Raising a lower bound with batches of operators: one C=O bond and one C–C π bond of the molecule NC(N)=C=O

The molecule C₂H₄N₂O (SMILES NC(N)=C=O, with its heavy atoms numbered from the left). Bond lengths in Å: C2–C4 1.31; C4–O 1.18. We keep 6 electrons in 6 localized RHF/6-31G orbitals, and freeze the other 32. Filled in the mean field: 1 = σ(C4–O), 2 = π(C4–O), 3 = π(C2–C4). Empty: 4 = π*(C4–O), 5 = π*(C2–C4), 6 = σ*(C4–O).

Let a_p and b_p remove an up and a down electron from orbital p, and E_pq = a_p†a_q + b_p†b_q. Then H = Σ h_pq E_pq + ½ Σ (pq|rs) (E_pq E_rs − δ_qr E_ps) is defined by these rounded integrals, with h_pq = h_qp and (pq|rs) = (qp|rs) = (rs|pq). Any others are set to zero. That can drop small repulsion integrals, apart from their mean field, which we add to h. With that and the rounding, this H is only a model of the active space. Energies are in millihartree.
h11 = −4167, h22 = −2986, h33 = −2310, h44 = −2609, h55 = −2058, h66 = −2452, h13 = 2, h15 = −2, h16 = 150, h23 = −4, h24 = 77, h34 = −8, h35 = 400, h45 = −3, h56 = 7
(11|11) = 901, (11|22) = 636, (11|33) = 375, (11|44) = 590, (11|55) = 432, (11|66) = 781, (22|22) = 590, (22|33) = 320, (22|44) = 531, (22|55) = 363, (22|66) = 593, (33|33) = 483, (33|44) = 397, (33|55) = 465, (33|66) = 383, (44|44) = 573, (44|55) = 425, (44|66) = 581, (55|55) = 477, (55|66) = 434, (66|66) = 731
(12|12) = 77, (13|13) = 16, (14|14) = 31, (15|15) = 20, (16|16) = 178, (23|23) = 5, (24|24) = 159, (25|25) = 7, (26|26) = 35, (34|34) = 11, (35|35) = 130, (36|36) = 18, (45|45) = 14, (46|46) = 49, (56|56) = 32
(11|15) = 2, (11|16) = −95, (11|24) = −63, (11|34) = 2, (11|35) = −127, (22|16) = −85, (22|24) = −100, (22|34) = 2, (22|35) = −85, (33|16) = 61, (33|24) = 77, (33|35) = 5, (33|45) = −3, (44|16) = 2, (44|24) = 10, (44|34) = 3, (44|35) = −99, (44|45) = −2, (55|16) = 42, (55|24) = 51, (55|35) = −4, (55|45) = −2, (66|16) = −70, (66|24) = −46, (66|34) = 2, (66|35) = −122
(12|14) = −3, (12|26) = −8, (12|46) = 54, (13|15) = −15, (13|36) = 16, (13|56) = −21, (14|26) = 31, (14|46) = 10, (15|36) = −16, (15|56) = 17, (16|24) = 129, (16|35) = −27, (23|25) = −5, (23|34) = 7, (23|45) = −7, (24|35) = −18, (25|34) = −7, (25|45) = 5, (26|46) = 4, (34|35) = −3, (34|45) = −11, (36|56) = −21

E₀ is the lowest energy of this finite-basis H for 6 electrons with total spin 0. ⟨H⟩ is linear in the moments γ_pq = ⟨E_pq⟩ and Γ(pq|rs) = ⟨E_pq E_rs⟩ − δ_qr γ_ps, the spin-free one- and two-electron reduced density matrices (RDMs). As H is real, we can take the state to be real, with γ_pq = γ_qp and Γ(pq|rs) = Γ(rs|pq) = Γ(qp|sr). Minimizing ⟨H⟩ over all values of the moments that meet a chosen set of necessary conditions is a semidefinite program, and gives a lower bound (the variational 2-RDM method, or bootstrap).

Our operators are the excitations E_pq, the triplet excitations M_pq = √6 b_p†a_q, the singlet pairs S_pq = b_q a_p + b_p a_q, the triplet pairs T_pq = √6 a_q a_p, the hole pairs S† and T†, and c_p = √2 a_p and c†. The square roots only clear fractions. Averaging a state over all directions of its spin leaves γ and Γ unchanged, so we always do so, for trial states too. Then γ and Γ determine the averages of our operators' products, through ⟨a_p†a_q⟩ = γ_pq/2, ⟨a_p†b_r†b_s a_q⟩ = [2Γ(pq|rs) + Γ(ps|rq)]/6 and ⟨a_p†a_r†a_s a_q⟩ = [Γ(pq|rs) − Γ(ps|rq)]/6, and the same with a and b exchanged.

The N-representability conditions that we impose are:
- Sum rules, two for the number of electrons and one for the total spin: Σ γ_pp = 6, Σ_r Γ(pq|rr) = 5γ_pq and Σ_r Γ(pr|rq) = −γ_pq.
- The square O†O has ⟨O†O⟩ ≥ 0 for every real combination O of the operators in a chosen basis, so that their moment matrix ⟨A†B⟩ is positive semidefinite. It has a block for each type of operator, and the constant 1 counts as type E. Complete blocks give the P (S, T), Q (S†, T†) and G (E, M) conditions.

For a cubic operator O, the three-body terms cancel in the anticommutator {O†, O} = O†O + OO†, which we take as its square. So ⟨{O†, O}⟩ ≥ 0 is one more condition on the same moments (Erdahl). Cubic operators in the basis get blocks of their own, with entries ⟨{A†, B}⟩. The blocks Ec and Ma hold the products E_pq c_r (spin 1/2) and M_pq a_r (spin 3/2), and if complete they give the T2 condition. Sc and Ta hold S_pq c_r (spin 1/2) and T_pq a_r (spin 3/2), and give T1. Not all are independent, as S_pq c_r + S_qr c_p + S_rp c_q = 0.

This H is small enough to diagonalize, so we do that first. To make a trial state, we take the main kets of the exact lowest state, and optimize and round their amplitudes. This trial state, which we don't normalize, gives an upper bound. In its kets, pq creates the singlet pair a_p†b_q† + a_q†b_p†, and pp creates a_p†b_p†.
ψ = 1000|11 22 33⟩ − 158|11 33 44⟩ − 144|11 22 55⟩ − 51|22 33 66⟩ + 36|11 24 33⟩ − 30|16 24 33⟩ + 24|11 44 55⟩ + 22|12 33 46⟩ − 17|11 33 66⟩ − 16|11 23 45⟩ + 13|33 44 66⟩ − 12|13 22 56⟩ − 11|22 33 44⟩ − 9|11 24 55⟩ + 9|16 33 44⟩ − 8|11 22 44⟩ + 8|22 55 66⟩ − 5|11 22 66⟩ − 5|22 33 55⟩ + 4|16 24 55⟩ + 3|11 55 66⟩ − 3|12 46 55⟩ + 3|13 44 56⟩ − 3|16 22 33⟩ + 2|11 22 45⟩ − 2|44 55 66⟩ + |23 45 66⟩
Its energy is U ≈ −11900.412, and its correlation energy, counted from its first ket, is 76. The orbitals hold 1.99, 1.94, 1.96, 0.06, 0.04 and 0.01 electrons. By the gap we mean U minus the lower bound, and by a gain or loss a rise or fall of the lower bound. We also use E₀ to judge our progress and decide when to stop.

We start with every linear and quadratic operator in the basis. The bound is then −11904.98.

For a large molecule, one solve for each operator is too slow, so here we add batches of up to 5. A candidate is an operator or small group that would give its block a negative eigenvalue at the minimizer, and its square is that of the lowest eigenvector. In each round we shortlist up to 80 candidates, by cheap estimates that use ψ. Choices are made before rounding, and ties or very near ties are broken arbitrarily. Gains, losses and computed bounds follow from the rounded gaps, so a very small gain or loss shows as zero. Moments, matrix entries, weights and other diagnostics are each rounded from unrounded values, so they can disagree in the last digits, or show as zero when small. Numbers are computed in floating point unless they are called proved. Proved bounds are rounded outwards, and the windows between them come from the printed numbers, as do percentages. By the minimizer we mean the optimal moments, taken near their analytic centre if they aren't unique.

If a square averages to −v at the minimizer, forcing it up to zero should raise the bound by about kv²/2, where k is its stiffness. A new operator often gains more than that, since it allows other squares too. One extra solve gives the stiffness of every square: 1/k = gᵀ(∇²Φ)⁻¹g, where g is the gradient of that average with respect to the independent moments, and Φ = −μ Σ log det is the interior-point solver's barrier, summed over the blocks and scalar inequalities, at the central path's point with μ = gap/200.

Candidates can overlap, if they push the minimizer the same way. With C_ij = g_iᵀ(∇²Φ)⁻¹g_j, the overlap of two is C_ij/√(C_ii C_jj), and a batch's joint estimate is the maximum of w·v − wᵀCw/2 over weights w ≥ 0. We fill batches in several ways: by violation per operator, by estimate per operator, by whatever adds most to the joint estimate per operator, and by estimate within each of the two most promising blocks, if that gives a full batch that is new. To offset the factors √6, we divide the violations in blocks Ma and Ta by 1.5 before comparing them. We then solve again for each batch and keep the best. The gains of single candidates and pairs are shown only for comparison, and the pairs are mostly those with the lowest and highest overlaps.

The dual solution is a certificate: it writes ⟨H⟩ as the bound plus nonnegative terms, such as weighted squares. A term's slack is its value in ψ, so the slacks add up to the gap and show where the bound, or ψ, falls short. In a tight certificate, an operator's square can therefore have a large weight only if the operator nearly annihilates ψ. A certificate's split into squares isn't unique, so squares that we quote in different places can come from different splits.

Round 1. The gap is 4.57.
Terms with most slack, taking at most one from each block: the square of E13 + 0.85 E56 − 0.52 E31 − 0.48 E65 + … with weight 39 has 0.9; the square of M66 + 0.76 M11 + 0.73 M35 − 0.64 M16 + … with weight 46 has 0.5.
The off-diagonal moments that lower the minimizer's energy most, relative to ψ, are Γ(16|24) = −0.170 (−0.158 in ψ; coefficient 258 in ⟨H⟩, counting every term with this moment), γ35 = −0.0012 (0.0007 in ψ; coefficient 800 in ⟨H⟩), Γ(35|35) = −0.294 (−0.282 in ψ; coefficient 130 in ⟨H⟩) and Γ(35|44) = 0.007 (0.001 in ψ; coefficient −198 in ⟨H⟩).
The candidates in any of the batches:
add | lowest eigenvector of the enlarged matrix | eigenvalue −v | eigenvector's square in ψ | k | kv²/2 | gain
E63c5 | E63c5 | −0.0024 | 0.0017 | 5600 | 0.02 | 0.04
M23a5 | M23a5 | −0.0058 | 0.0014 | 3900 | 0.07 | 0.09
M41a6 | M41a6 | −0.0064 | 0.0034 | 5300 | 0.11 | 0.12
M42a5, M52a4, M53a5 | 0.8 M53a5 + 0.5 M52a4 + 0.2 M42a5 | −0.014 | 0.0069 | 4800 | 0.47 | 0.54
S22c3, S44c3, S45c2, S55c3 | 0.7 S55c3 − 0.5 S44c3 + 0.5 S45c2 − 0.08 S22c3 | −0.027 | 0.033 | 520 | 0.19 | 0.33
S26c1 | S26c1 | −0.0047 | 0.0011 | 6000 | 0.07 | 0.15
S35c4 | S35c4 | −0.0018 | 0.0016 | 14000 | 0.02 | 0.04
S44c2, S45c3, S55c2 | 0.8 S45c3 + 0.6 S44c2 − 0.2 S55c2 | −0.013 | 0.0054 | 4000 | 0.34 | 0.38
T12a6 | T12a6 | −0.0047 | 0.0010 | 17000 | 0.19 | 0.26
T34a5 | T34a5 | −0.0047 | 0.0010 | 17000 | 0.19 | 0.26
Some pairs of them:
one | other | overlap | gain from both
M41a6 | T34a5 | 0.74 | 0.26
S22c3, S44c3, S45c2, S55c3 | S44c2, S45c3, S55c2 | −0.25 | 0.47
S26c1 | S35c4 | 0.46 | 0.16
T12a6 | T34a5 | 1.00 | 0.26
The batches:
filled by | candidates | sum of estimates | joint estimate | gain
most violated | S22c3, S44c3, S45c2, S55c3; S26c1 | 0.26 | 0.24 | 0.50
highest estimates | T12a6; T34a5; M42a5, M52a4, M53a5 | 0.85 | 0.67 | 0.74
best joint estimate | T12a6; M42a5, M52a4, M53a5; E63c5 | 0.68 | 0.72 | 0.76
block Ma only | M42a5, M52a4, M53a5; M41a6; M23a5 | 0.65 | 0.59 | 0.63
block Sc only | S44c2, S45c3, S55c2; S26c1; S35c4 | 0.43 | 0.37 | 0.57
We keep E63c5, M42a5, M52a4, M53a5 and T12a6.

Round 2. The gap is 3.81.
The candidates in any of the batches:
add | eigenvector | −v | in ψ | k | kv²/2 | gain
E13c3 | E63c5 + 0.2 E13c3 | −0.0020 | 0.0020 | 17000 | 0.03 | 0.04
E26c1 | E26c1 | −0.0022 | 0.0027 | 16000 | 0.04 | 0.03
E35c5, E44c3, E55c3 | 0.9 E55c3 − 0.4 E44c3 − 0.2 E35c5 + … | −0.061 | 0.040 | 120 | 0.22 | 0.11
M15a6 | M53a5 + 0.3 M52a4 + 0.1 M42a5 − 0.019 M15a6 | −0.0018 | 0.0020 | 66000 | 0.11 | 0.10
M22a5 | 0.7 M53a5 + 0.5 M22a5 + 0.4 M52a4 + 0.4 M42a5 | −0.0045 | 0.020 | 2300 | 0.02 | 0.09
M24a5 | M42a5 + 0.2 M52a4 − 0.2 M24a5 + 0.09 M53a5 | −0.077 | 0.10 | 38 | 0.11 | 0.21
M44a5 | 0.6 M53a5 − 0.5 M44a5 + 0.4 M52a4 + 0.4 M42a5 | −0.0050 | 0.020 | 1900 | 0.02 | 0.08
M51a6 | 0.7 M51a6 + 0.6 M52a4 + 0.3 M53a5 + 0.1 M42a5 | −0.00087 | 0.0020 | 17000 | 0.01 | 0.01
M61a5 | M53a5 + 0.2 M61a5 + 0.2 M52a4 + 0.1 M42a5 | −0.0036 | 0.0015 | 28000 | 0.18 | 0.21
S22c3, S44c3 | S44c3 + 0.2 S22c3 | −0.10 | 0.15 | 18 | 0.09 | 0.03
S22c5, S44c5 | S22c5 + 0.2 S44c5 | −0.11 | 0.15 | 19 | 0.11 | 0.03
T14a6 | T14a6 − 0.1 T12a6 | −0.0015 | 0.0010 | 18000 | 0.02 | 0.03
Some pairs of them:
one | other | overlap | gain from both
E35c5, E44c3, E55c3 | S22c5, S44c5 | 0.95 | 0.11
M24a5 | S22c3, S44c3 | 0.99 | 0.21
M24a5 | S22c5, S44c5 | 0.99 | 0.21
M61a5 | T14a6 | −0.29 | 0.28
The batches:
filled by | candidates | sum of estimates | joint estimate | gain
most violated | S22c5, S44c5; M24a5; S22c3, S44c3 | 0.31 | 0.11 | 0.21
highest estimates | M61a5; M24a5; M15a6; S22c5, S44c5 | 0.51 | 0.31 | 0.45
best joint estimate | M61a5; M24a5; T14a6; M51a6; E26c1 | 0.36 | 0.51 | 0.94
block Ma only | M61a5; M24a5; M15a6; M44a5; M22a5 | 0.44 | 0.31 | 0.50
block Ec only | E35c5, E44c3, E55c3; E26c1; E13c3 | 0.29 | 0.29 | 0.18
We keep E26c1, M24a5, M51a6, M61a5 and T14a6. Since E26c1 takes an electron from the nearly empty σ*(C4–O), and its adjoint puts an electron into the nearly full σ(C4–O), both nearly annihilate ψ, and its square averages to only 0.0027 there.

Round 3. The gap is 2.870.
Terms with most slack: the square of E16 + 0.98 E24 + 0.48 E33 − 1.1 + … with weight 236 has 0.5; the square of M53a5 + 0.53 M51a6 + 0.46 M52a4 + 0.24 M61a5 + … with weight 86 has 0.29.
Off the diagonal, the energy is lowered most by Γ(16|24) = −0.166 (−0.158 in ψ; coefficient 258 in ⟨H⟩), γ35 = −0.0007 (0.0007 in ψ; coefficient 800 in ⟨H⟩), Γ(35|35) = −0.290 (−0.282 in ψ; coefficient 130 in ⟨H⟩) and Γ(16|16) = −0.108 (−0.102 in ψ; coefficient 178 in ⟨H⟩).
The candidates in any of the batches:
add | eigenvector | −v | in ψ | k | kv²/2 | gain
E21c6 | E26c1 − 0.1 E21c6 | −0.00041 | 0.0027 | 120000 | 0.010 | 0.018
E25c3 | 0.9 E26c1 − 0.5 E25c3 + … | −0.0014 | 0.0021 | 9500 | 0.009 | 0.024
E61c2 | E26c1 − 0.01 E61c2 | −0.00042 | 0.0024 | 180000 | 0.016 | 0.022
E62c1 | E26c1 + 0.021 E62c1 | −0.0017 | 0.0016 | 72000 | 0.10 | 0.096
E64c6 | E26c1 − 0.1 E64c6 | −0.00049 | 0.0022 | 200000 | 0.024 | 0.028
M11a3 | 0.7 M51a6 + 0.6 M52a4 + 0.3 M53a5 + 0.1 M11a3 + … | −0.00029 | 0.0017 | 190000 | 0.008 | 0.019
M15a6 | 0.7 M53a5 + 0.6 M51a6 + 0.3 M52a4 − 0.017 M15a6 + … | −0.0012 | 0.0027 | 75000 | 0.054 | 0.117
M32a3 | M32a3 − 0.1 M52a4 + 0.06 M53a5 − 0.05 M51a6 + … | −0.0041 | 0.0017 | 690 | 0.006 | 0.002
M33a5 | 0.9 M53a5 − 0.3 M33a5 + 0.2 M61a5 + 0.2 M42a5 + … | −0.00065 | 0.0023 | 38000 | 0.008 | 0.019
M53a4 | 0.9 M53a5 + 0.2 M61a5 + 0.2 M51a6 − 0.05 M53a4 + … | −0.00064 | 0.0027 | 50000 | 0.010 | 0.025
M63a6 | 0.9 M53a5 − 0.3 M63a6 − 0.2 M51a6 + 0.2 M61a5 + … | −0.0023 | 0.0041 | 14000 | 0.037 | 0.077
S22c4 | S22c4 | −0.0026 | 0.0037 | 720 | 0.002 | 0.002
S23c5, S34c5, S35c4 | 0.7 S34c5 − 0.6 S35c4 + 0.3 S23c5 | −0.0093 | 0.0014 | 220 | 0.010 | 0.003
T23a5 | 0.7 T12a6 + 0.7 T23a5 | −0.0019 | 0.00033 | 43000 | 0.078 | 0.093
T34a5 | 0.7 T14a6 − 0.7 T34a5 | −0.0019 | 0.00033 | 43000 | 0.078 | 0.093
Some pairs of them:
one | other | overlap | gain from both
E61c2 | E64c6 | 0.92 | 0.053
M15a6 | T34a5 | −0.22 | 0.237
M33a5 | M63a6 | 0.17 | 0.095
T23a5 | T34a5 | 1.00 | 0.093
The batches:
filled by | candidates | sum of estimates | joint estimate | gain
most violated | S23c5, S34c5, S35c4; M32a3; S22c4 | 0.018 | 0.011 | 0.006
highest estimates | E62c1; T23a5; T34a5; M15a6; M63a6 | 0.347 | 0.31 | 0.387
best joint estimate | E62c1; T23a5; M15a6; M63a6; M33a5 | 0.277 | 0.32 | 0.409
block Ec only | E62c1; E64c6; E61c2; E25c3; E21c6 | 0.159 | 0.11 | 0.190
block Ma only | M15a6; M63a6; M53a4; M33a5; M11a3 | 0.117 | 0.10 | 0.256
We keep E62c1, M15a6, M33a5, M63a6 and T23a5. To see why E26c1 and E62c1 go together, note that E26c1|11 33 66⟩ = E62c1|11 22 33⟩. These kets have amplitudes −17 and 1000 in ψ, so they cancel in E26c1 + 0.017 E62c1. Its square averages to 0.0015 in ψ, against 0.0027 for E26c1 alone. The new certificate has E62c1 in the square of E26c1 + 0.017 E62c1, with weight 84, and its cross terms with E62c1 supply 5.8 of the coefficient 35 of Γ(26|26) in ⟨H⟩.

Round 4. The gap is 2.461.
Slack in each block or other part of the certificate, leaving out any that rounds to zero: E 1.12, M 0.17, S 0.13, S† 0.19, T† 0.14, Ec 0.13, Ma 0.41, Ta 0.17.
The candidates in any of the batches:
add | eigenvector | −v | in ψ | k | kv²/2 | gain
E13c3 | E63c5 + 0.2 E13c3 + … | −0.00026 | 0.0020 | 5700 | <0.001 | 0.000
E31c6, E36c1, E56c6 | 0.7 E31c6 − 0.6 E36c1 − 0.3 E56c6 − 0.07 E26c1 + … | −0.012 | 0.0037 | 1600 | 0.12 | 0.060
M11a6, M21a4, M31a5 | M11a6 + 0.1 M31a5 − 0.1 M21a4 − 0.1 M52a4 + … | −0.0036 | 0.0028 | 16000 | 0.10 | 0.119
M31a6 | 0.6 M51a6 + 0.5 M31a6 + 0.5 M53a5 + 0.4 M52a4 + … | −0.00057 | 0.0022 | 34000 | 0.006 | 0.017
M52a5 | 0.7 M52a5 − 0.6 M52a4 − 0.4 M51a6 − 0.2 M53a5 + … | −0.0039 | 0.0045 | 910 | 0.007 | 0.011
M53a4 | 0.9 M53a5 + 0.4 M51a6 + 0.2 M61a5 − 0.05 M53a4 + … | −0.00065 | 0.0028 | 52000 | 0.011 | 0.028
M65a6 | 0.9 M53a5 + 0.3 M51a6 − 0.2 M65a6 + 0.2 M61a5 + … | −0.00090 | 0.0032 | 24000 | 0.010 | 0.023
S11c6, S24c1 | 0.9 S11c6 − 0.4 S24c1 | −0.0028 | 0.0020 | 6800 | 0.027 | 0.020
S24c6, S35c6, S66c1 | 0.8 S66c1 + 0.5 S35c6 − 0.3 S24c6 | −0.0074 | 0.0011 | 6400 | 0.18 | 0.134
T15a6 | 0.9 T15a6 + 0.4 T14a6 + 0.2 T12a6 − 0.04 T23a5 | −0.0040 | 0.0030 | 2300 | 0.018 | 0.010
T23a4 | 0.9 T23a4 − 0.4 T23a5 − 0.1 T12a6 − 0.04 T14a6 | −0.0039 | 0.0030 | 2400 | 0.018 | 0.010
Some pairs of them:
one | other | overlap | gain from both
E31c6, E36c1, E56c6 | T23a4 | 0.72 | 0.063
M11a6, M21a4, M31a5 | S11c6, S24c1 | −0.48 | 0.324
M31a6 | M65a6 | 0.51 | 0.027
T15a6 | T23a4 | 0.94 | 0.011
The batches:
filled by | candidates | sum of estimates | joint estimate | gain
most violated | E31c6, E36c1, E56c6; T15a6; M52a5 | 0.145 | 0.13 | 0.076
highest estimates | S24c6, S35c6, S66c1; T23a4; T15a6 | 0.216 | 0.20 | 0.144
best joint estimate | S24c6, S35c6, S66c1; E13c3; M31a6 | 0.186 | 0.24 | 0.196
block Sc only | S24c6, S35c6, S66c1; S11c6, S24c1 | 0.207 | 0.20 | 0.152
block Ma only | M11a6, M21a4, M31a5; M53a4; M65a6 | 0.121 | 0.12 | 0.164
We keep E13c3, M31a6, S24c6, S35c6 and S66c1. Since E13c3 puts an electron into the nearly full σ(C4–O), and its adjoint puts an electron into the nearly full π(C2–C4), both nearly annihilate ψ, and its square averages to only 0.054 there. The new certificate has E13c3 in the square of E63c5 + 0.16 E13c3 − 0.13 E26c1 + …, with weight 26, and its cross terms with E13c3 supply −8.4 of the coefficient −42 of Γ(13|56) in ⟨H⟩.

Round 5. The gap is 2.265.
The candidates in any of the batches:
add | eigenvector | −v | in ψ | k | kv²/2 | gain
E21c1 | E26c1 + 0.05 E21c1 + … | −0.00016 | 0.0013 | 640000 | 0.008 | 0.014
E21c6 | E26c1 − 0.1 E21c6 + … | −0.00027 | 0.0014 | 290000 | 0.011 | 0.020
E31c6, E36c1, E56c6 | 0.7 E31c6 − 0.6 E36c1 − 0.3 E56c6 − 0.06 E26c1 + … | −0.011 | 0.0036 | 1300 | 0.079 | 0.050
M32a4 | 0.6 M31a6 + 0.5 M32a4 + 0.4 M51a6 + 0.4 M52a4 + … | −0.00065 | 0.0011 | 60000 | 0.013 | 0.029
S11c6, S24c1, S44c1 | 0.6 S11c6 − 0.6 S24c1 + 0.4 S24c6 − 0.3 S44c1 + … | −0.0067 | 0.0021 | 4800 | 0.11 | 0.149
S36c5 | 0.8 S36c5 − 0.6 S35c6 − 0.06 S24c6 + … | −0.0041 | 0.0020 | 3500 | 0.029 | 0.053
S56c3 | 0.9 S35c6 + 0.5 S56c3 + 0.04 S24c6 + … | −0.0016 | 0.00080 | 24000 | 0.031 | 0.053
T23a4 | 0.8 T23a4 − 0.6 T23a5 − 0.09 T12a6 − 0.08 T14a6 | −0.0050 | 0.0026 | 1700 | 0.021 | 0.015
Some pairs of them:
one | other | overlap | gain from both
E21c1 | E21c6 | 0.61 | 0.029
E21c1 | S56c3 | −0.02 | 0.070
M32a4 | S36c5 | −0.25 | 0.101
S36c5 | S56c3 | 1.00 | 0.053
The batches:
filled by | candidates | sum of estimates | joint estimate | gain
most violated | S36c5; E31c6, E36c1, E56c6; T23a4 | 0.129 | 0.091 | 0.095
highest estimates | S11c6, S24c1, S44c1; S56c3; S36c5 | 0.170 | 0.12 | 0.191
best joint estimate | S11c6, S24c1, S44c1; T23a4; M32a4 | 0.144 | 0.14 | 0.199
block Ec only | E31c6, E36c1, E56c6; E21c6; E21c1 | 0.098 | 0.083 | 0.081
We keep M32a4, S11c6, S24c1, S44c1 and T23a4. The new certificate has M32a4 in the square of M51a6 + 0.94 M53a5 + 0.79 M52a4 + 0.32 M32a4 + …, with weight 59, and its cross terms with M32a4 supply −60 of the coefficient −170 of Γ(22|35) in ⟨H⟩.

Round 6. The gap is 2.066.
Terms with most slack: the square of E16 + 0.97 E24 + 0.5 E33 − 1.02 + … with weight 222 has 0.5; the square of M53a5 + 0.64 M51a6 + 0.29 M31a6 + 0.24 M52a4 + … with weight 109 has 0.29; the square of E26c1 − 0.36 E63c5 − 0.05 E13c3 + … with weight 100 has 0.17.
The candidates in any of the batches:
add | eigenvector | −v | in ψ | k | kv²/2 | gain
M22a3 | 0.8 M53a5 + 0.3 M32a4 + 0.3 M51a6 − 0.3 M22a3 + … | −0.0027 | 0.0030 | 4700 | 0.017 | 0.056
M32a5, M33a4 | M33a4 − 0.2 M33a5 + 0.1 M32a4 − 0.1 M32a5 + … | −0.0080 | 0.0016 | 670 | 0.021 | 0.014
M52a5 | 0.9 M52a5 − 0.3 M52a4 − 0.3 M53a5 − 0.2 M42a5 + … | −0.0054 | 0.0065 | 780 | 0.011 | 0.014
M52a5, M53a4 | 0.9 M52a5 − 0.2 M52a4 − 0.2 M42a5 − 0.1 M53a4 + … | −0.0088 | 0.0043 | 690 | 0.027 | 0.040
M53a4 | 0.9 M53a5 + 0.3 M51a6 + 0.1 M61a5 − 0.06 M53a4 + … | −0.00075 | 0.0023 | 40000 | 0.011 | 0.033
S12c4 | 0.7 S24c1 + 0.5 S12c4 − 0.4 S11c6 + 0.2 S44c1 + … | −0.0013 | 0.00080 | 39000 | 0.033 | 0.056
S22c1 | 0.7 S66c1 − 0.5 S24c6 + 0.4 S44c1 + 0.05 S22c1 + … | −0.0022 | 0.0024 | 18000 | 0.044 | 0.055
S35c4, S45c3, S55c2 | 0.8 S45c3 − 0.6 S35c4 − 0.1 S55c2 + 0.06 S35c6 + … | −0.013 | 0.0009 | 300 | 0.025 | 0.045
S36c5 | 0.8 S36c5 − 0.6 S35c6 − 0.07 S24c6 + 0.05 S11c6 + … | −0.0039 | 0.0020 | 3800 | 0.029 | 0.051
S55c1 | 0.8 S35c6 − 0.5 S66c1 + 0.3 S24c6 + 0.1 S55c1 + … | −0.0022 | 0.0019 | 13000 | 0.031 | 0.037
S56c3 | 0.9 S35c6 + 0.5 S56c3 + 0.06 S24c6 − 0.05 S11c6 + … | −0.0015 | 0.00081 | 26000 | 0.029 | 0.051
T13a6 | 0.8 T23a4 + 0.4 T13a6 − 0.3 T12a6 − 0.3 T14a6 + … | −0.0015 | 0.00088 | 9400 | 0.011 | 0.016
Some pairs of them:
one | other | overlap | gain from both
M22a3 | S12c4 | −0.09 | 0.117
M22a3 | S35c4, S45c3, S55c2 | 0.84 | 0.081
M22a3 | T13a6 | −0.17 | 0.081
S36c5 | S56c3 | 1.00 | 0.051
The batches:
filled by | candidates | sum of estimates | joint estimate | gain
most violated | S35c4, S45c3, S55c2; S36c5; M52a5 | 0.065 | 0.050 | 0.095
highest estimates | S22c1; S12c4; S56c3; S55c1; S36c5 | 0.166 | 0.061 | 0.228
best joint estimate | S22c1; M22a3; T13a6; S56c3; M53a4 | 0.112 | 0.10 | 0.202
block Ma only | M22a3; M52a5, M53a4; M32a5, M33a4 | 0.065 | 0.029 | 0.090
We keep S12c4, S22c1, S36c5, S55c1 and S56c3. Note that S44c1|11 33 44⟩ = S22c1|11 22 33⟩. These kets have amplitudes −158 and 1000 in ψ, so they cancel in S44c1 + 0.16 S22c1. Its square averages to 0.022 in ψ, against 0.22 for S44c1 alone.

Round 7. The gap is 1.838.
The candidates in any of the batches:
add | eigenvector | −v | in ψ | k | kv²/2 | gain
E21c1 | E26c1 + 0.06 E21c1 + … | −0.00021 | 0.0013 | 800000 | 0.018 | 0.024
M22a3 | 0.8 M53a5 + 0.3 M32a4 − 0.3 M22a3 + 0.3 M31a6 + … | −0.0031 | 0.0030 | 4000 | 0.019 | 0.046
M32a5, M33a4 | M33a4 − 0.1 M33a5 − 0.1 M52a4 − 0.1 M32a5 + … | −0.0090 | 0.0016 | 720 | 0.029 | 0.018
M33a4 | 0.9 M33a4 − 0.3 M52a4 + 0.2 M32a4 − 0.2 M33a5 + … | −0.0052 | 0.0041 | 750 | 0.010 | 0.009
M34a5 | 0.9 M53a5 − 0.2 M31a6 − 0.2 M32a4 + 0.011 M34a5 + … | −0.00063 | 0.0015 | 56000 | 0.011 | 0.024
M52a5, M53a4 | M52a5 − 0.1 M52a4 − 0.1 M53a4 + 0.1 M53a5 + … | −0.0080 | 0.0025 | 720 | 0.023 | 0.036
S22c6 | 0.7 S24c6 − 0.5 S66c1 − 0.3 S44c1 − 0.3 S22c6 + … | −0.0033 | 0.00090 | 15000 | 0.082 | 0.146
S26c1 | S26c1 − 0.1 S24c1 + 0.1 S66c1 − 0.1 S44c1 + … | −0.0019 | 0.0011 | 14000 | 0.025 | 0.050
S26c4 | 0.8 S26c4 + 0.5 S24c6 − 0.3 S44c1 − 0.2 S66c1 + … | −0.00090 | 0.00019 | 87000 | 0.035 | 0.054
S33c1 | 0.6 S56c3 − 0.6 S35c6 + 0.3 S11c6 − 0.03 S33c1 + … | −0.0016 | 0.0017 | 12000 | 0.015 | 0.023
S35c4, S45c3, S55c2 | 0.8 S45c3 − 0.6 S35c4 − 0.1 S55c2 − 0.05 S56c3 + … | −0.013 | 0.0008 | 290 | 0.025 | 0.044
S44c6 | 0.6 S24c6 − 0.5 S66c1 − 0.4 S44c1 + 0.03 S44c6 + … | −0.0019 | 0.00076 | 38000 | 0.069 | 0.109
S46c2 | 0.8 S46c2 + 0.4 S44c1 + 0.3 S66c1 + 0.2 S24c1 + … | −0.0012 | 0.00032 | 38000 | 0.027 | 0.054
Some pairs of them:
one | other | overlap | gain from both
E21c1 | M22a3 | 0.00 | 0.070
M32a5, M33a4 | S35c4, S45c3, S55c2 | 0.87 | 0.052
M52a5, M53a4 | S46c2 | −0.11 | 0.090
S26c4 | S46c2 | 0.87 | 0.054
The batches:
filled by | candidates | sum of estimates | joint estimate | gain
most violated | S35c4, S45c3, S55c2; M33a4; S22c6 | 0.117 | 0.11 | 0.219
highest estimates | S22c6; S44c6; S26c4; S46c2; S26c1 | 0.238 | 0.10 | 0.194
best joint estimate | S22c6; S33c1; M34a5; M22a3; E21c1 | 0.145 | 0.14 | 0.261
block Ma only | M22a3; M32a5, M33a4; M52a5, M53a4 | 0.071 | 0.030 | 0.078
We keep E21c1, M22a3, M34a5, S22c6 and S33c1.

Round 8. The gap is 1.577.
Slack by part: E 0.73, M 0.10, S 0.09, S† 0.05, Ec 0.17, Ma 0.22, Sc 0.13, Ta 0.09.
The candidates in any of the batches:
add | eigenvector | −v | in ψ | k | kv²/2 | gain
M22a5 | 0.8 M53a5 + 0.4 M51a6 + 0.3 M52a4 + 0.2 M22a5 + … | −0.0010 | 0.0025 | 7900 | 0.004 | 0.012
M32a3 | 0.8 M32a3 + 0.6 M32a4 + 0.2 M31a6 − 0.08 M33a5 + … | −0.0073 | 0.0020 | 520 | 0.014 | 0.015
M42a4 | 0.6 M32a4 − 0.6 M42a4 + 0.4 M31a6 − 0.2 M52a4 + … | −0.0034 | 0.0033 | 650 | 0.004 | 0.010
M43a5 | 0.7 M43a5 + 0.6 M33a5 − 0.3 M53a5 − 0.1 M32a4 + … | −0.0048 | 0.0021 | 540 | 0.006 | 0.009
M51a5 | 0.7 M51a6 + 0.5 M51a5 + 0.5 M52a4 − 0.09 M31a6 + … | −0.0031 | 0.0020 | 2100 | 0.010 | 0.011
M53a4 | 0.9 M53a5 + 0.2 M51a6 + 0.1 M42a5 − 0.06 M53a4 + … | −0.00050 | 0.0016 | 43000 | 0.005 | 0.012
S26c1 | S26c1 + 0.1 S11c6 − 0.08 S66c1 + 0.07 S24c6 + … | −0.0012 | 0.0011 | 19000 | 0.014 | 0.029
S26c4 | 0.8 S26c4 − 0.4 S36c5 + 0.3 S66c1 + 0.3 S56c3 + … | −0.00093 | 0.00080 | 39000 | 0.017 | 0.038
S33c5, S34c5 | 0.7 S34c5 − 0.7 S33c5 − 0.06 S35c6 + 0.04 S24c6 + … | −0.0084 | 0.0013 | 290 | 0.010 | 0.008
S33c6 | 0.8 S11c6 + 0.2 S56c3 − 0.2 S24c1 − 0.07 S33c6 + … | −0.0010 | 0.00064 | 36000 | 0.018 | 0.026
S44c6 | 0.6 S22c6 + 0.5 S12c4 − 0.3 S24c1 + 0.06 S44c6 + … | −0.0011 | 0.00062 | 25000 | 0.015 | 0.017
S46c2 | 0.7 S46c2 + 0.4 S44c1 − 0.3 S66c1 + 0.3 S24c6 + … | −0.00077 | 0.00042 | 51000 | 0.015 | 0.038
Some pairs of them:
one | other | overlap | gain from both
M32a3 | M53a4 | 0.00 | 0.030
M32a3 | S33c5, S34c5 | 0.87 | 0.015
M43a5 | S33c5, S34c5 | 0.84 | 0.010
S26c1 | S33c6 | −0.11 | 0.064
The batches:
filled by | candidates | sum of estimates | joint estimate | gain
most violated | M32a3; S33c5, S34c5; M43a5; M42a4 | 0.034 | 0.014 | 0.025
highest estimates | S33c6; S26c4; S46c2; S44c6; M32a3 | 0.079 | 0.057 | 0.094
best joint estimate | S33c6; S26c1; M32a3; S46c2; M51a5 | 0.071 | 0.070 | 0.101
block Sc only | S33c6; S26c4; S46c2; S44c6; S26c1 | 0.079 | 0.049 | 0.085
block Ma only | M32a3; M51a5; M43a5; M53a4; M22a5 | 0.039 | 0.033 | 0.056
We keep M32a3, M51a5, S26c1, S33c6 and S46c2. The new certificate has M51a5 in the square of M31a6 + 0.93 M52a4 + 0.88 M51a6 + 0.11 M51a5 + …, with weight 12.

With 40 operators added, the bound is −11901.888 and the gap is 1.476. We stop here to keep the program small.

To judge what completing one block would gain, we can add up kv²/2 over the negative eigenvectors that it would have at the last minimizer:
block | lowest eigenvalue | Σ kv²/2 | gain
Ec | −0.015 | 0.80 | 1.287
Ma | −0.0064 | 0.20 | 0.432
Sc | −0.0071 | 0.12 | 0.438
Ta | −0.0028 | 0.018 | 0.027
Completing every cubic block would leave a gap of 0.185.

The sum-of-squares certificate for the conditions that we chose, rounded to rational numbers and verified in exact arithmetic, proves E₀ ≥ −11901.889. These are some of its main squares:
weight | operator | slack
697 | E16 + 0.26 E24 + 0.17 E33 − 0.34 + … | 0.24
173 | S36c5 + 0.8 S35c6 + 0.79 S56c3 + 0.18 S24c6 + … | 0.01
99 | M53a5 + 0.38 M31a6 + 0.33 M51a6 + 0.27 M32a4 + … | 0.12
74 | S66c1 + 0.52 S56c3 − 0.49 S24c6 + 0.36 S35c6 + … | 0.06
48 | S35c6 − 0.52 S46c2 − 0.41 S24c6 + 0.39 S56c3 + … | 0.03
34 | S56c3 − 0.6 S24c6 − 0.49 S46c2 − 0.27 S55c1 + … | 0.05

With the trial state, we have proved −11901.889 ≤ E₀ ≤ −11900.411, a window of 1.478, or 1.9% of ψ's correlation energy. Our earlier diagonalization gave E₀ ≈ −11900.506, so the lower bound is off by 1.383 and the upper by 0.095.